Rydberg blockade on a 15-site patch of the honeycomb lattice, at detuning Δ = −1

15 atoms sit on a triangular grid of spacing 1 (dots are empty):
 1   .   .   2   .
   3   4   .   5   6
 7   .   8   9   .
  10  11   .  12  13
14   .   .  15   .
A radius of 1.9 blockades 39 pairs. No such pair may be doubly excited. In units of half the Rabi frequency, H = −Σ σˣᵢ − Δk on the allowed configurations, where k counts excited atoms and Δ = −1. Bound the lowest energy E₀.

Bounds, including those on Hψ/ψ, ⟨k⟩ and the cliques' levels, are rounded outwards (lower ones down, upper ones up). Widths come from the printed bounds.

Keeping the blockade only inside the cliques {1,3,4,7}, {2,5,6,9}, {8}, {10,11,14}, {12,13,15} enlarges the space, which can only lower the energy. Each clique is then a superatom whose drive grows as √size, with lowest level −(−1 + √(1 + 4×4))/2 > −1.562, −(−1 + √(1 + 4×3))/2 > −1.303 and −(−1 + √(1 + 4×1))/2 > −0.619, so E₀ ≥ −2×1.562 − 2×1.303 − 0.619 = −6.349.

Off-diagonal elements are ≤ 0, so E₀ ≥ min Hψ/ψ for any ψ > 0 (Barta). The N(k) configurations with k excitations leave at most F(k) atoms free to be excited. Take ψ = 0.44ᵏ. Then Hψ/ψ (last column) is lowest for an excited set that leaves the most free:
k | N | such a set | its free atoms | F | −k/0.44 + k − 0.44F ≥
0 | 1 | {} | {1…15} | 15 | −6.6
1 | 15 | {1} | {2,5,6,8…15} | 11 | −6.12
2 | 66 | {1,14} | {2,5,6,8,9,12,13,15} | 8 | −6.07
3 | 100 | {1,2,13} | {8,10,11,14} | 4 | −5.58
4 | 50 | {1,2,8,14} | {13,15} | 2 | −5.98
5 | 3 | {1,2,8,13,14} | {} | 0 | −6.37
So this ψ gives E₀ ≥ −6.60. From above, ψ = 0.35ᵏ weights the rows by N×0.1225ᵏ, mostly k = 0 (24.9%), k = 1 (45.7%), k = 2 (24.6%) and k = 3 (4.6%). The unrounded weights give ⟨k⟩ ≥ 1.097, so E₀ ≤ −(−1 + 2/0.35)⟨k⟩ ≤ −5.17.

Now let ψ be any function of k. Barta gives E₀ ≥ −6.07 if every ratio r(k) = ψ(k+1)/ψ(k) has F(k)r(k) ≤ 6.07 + k − k/r(k−1). Rounding each down:
  r(0) = 6.07/15 → 0.4046
  r(1) = (6.07 + 1 − 1/0.4046)/11 → 0.418
  r(2) = (6.07 + 2 − 2/0.418)/8 → 0.4106
  r(3) = (6.07 + 3 − 3/0.4106)/4 → 0.4409
  r(4) = (6.07 + 4 − 4/0.4409)/2 → 0.4988
and finally 6.07 + 5 − 5/0.4988 ≈ 1.0 ≥ 0. This is a tridiagonal eigenproblem with squared off-diagonals (k+1)F(k) = 15, 22, 24, 16, 10. Rayleigh's upper bound replaces F(k) by its mean (k+1)N(k+1)/N(k), giving 15, 2²×66/15 ≈ 17.6, 3²×100/66 ≈ 13.6, 4²×50/100 ≈ 8.00, 5²×3/50 ≈ 1.50.

Or each excited atom brings its own factor:
atoms | neighbours | factor | true occupation ≈
1, 14 | 1: {3,4,7} | 0.44 | 0.14
2, 15 | 2: {4,5,6,9} | 0.44 | 0.11
6, 13 | 6: {2,5,9,13} | 0.44 | 0.10
3, 10 | 3: {1,4,7,8,10} | 0.41 | 0.07
5, 12 | 5: {2,6,8,9,12} | 0.38 | 0.08
7 | 7: {1,3,4,10,11,14} | 0.29 | 0.05
4, 11 | 4: {1,2,3,7,8,9,11} | 0.38 | 0.05
8 | 8: {3,4,5,9,10,11,12} | 0.5 | 0.07
9 | 9: {2,4,5,6,8,11,12,13,15} | 0.23 | 0.02
Of the 235 configurations, none is worse than the first of these three:
  {1,2,8,13,14} excited, none free: 5 − 4/0.44 − 1/0.5 ≥ −6.091
  {1,2,8,14,15} excited, none free: 5 − 4/0.44 − 1/0.5 ≥ −6.091
  {1,9,10} excited, none free: 3 − 1/0.44 − 1/0.23 − 1/0.41 ≥ −6.060
So E₀ ≥ −6.091, against −6.60 with one factor.

Barta's and Rayleigh's bounds, each optimized separately, with parameters counted after symmetry and widths relative to the 5.2701 that driving provably gains:
  ψ(k), from the two tridiagonal eigenvalues (5 parameters): [−6.0669, −5.1927], 17%
  a factor per excited atom (9 parameters): [−6.0068, −5.2596], 14%
  × a function of k (13 parameters, 0.1 s): [−5.5878, −5.2639], 6.1%
  × a factor per free atom (21 parameters): [−5.3002, −5.2699], 0.57%
  × pair factors at distance 2 in the blockade graph (41 parameters, 0.1 s): [−5.2852, −5.2700], 0.29%
  eigenvector (all 235 configurations): [−5.2702, −5.2701]

Eigenvectors also give E₀ ≥ −4.9724 at Δ = −1.25 and −5.5965 at −0.75. By concavity in Δ, the ground state's ⟨k⟩ lies between 4(5.2701 − 4.9724) = 1.1908 and 4(5.5965 − 5.2701) = 1.3056.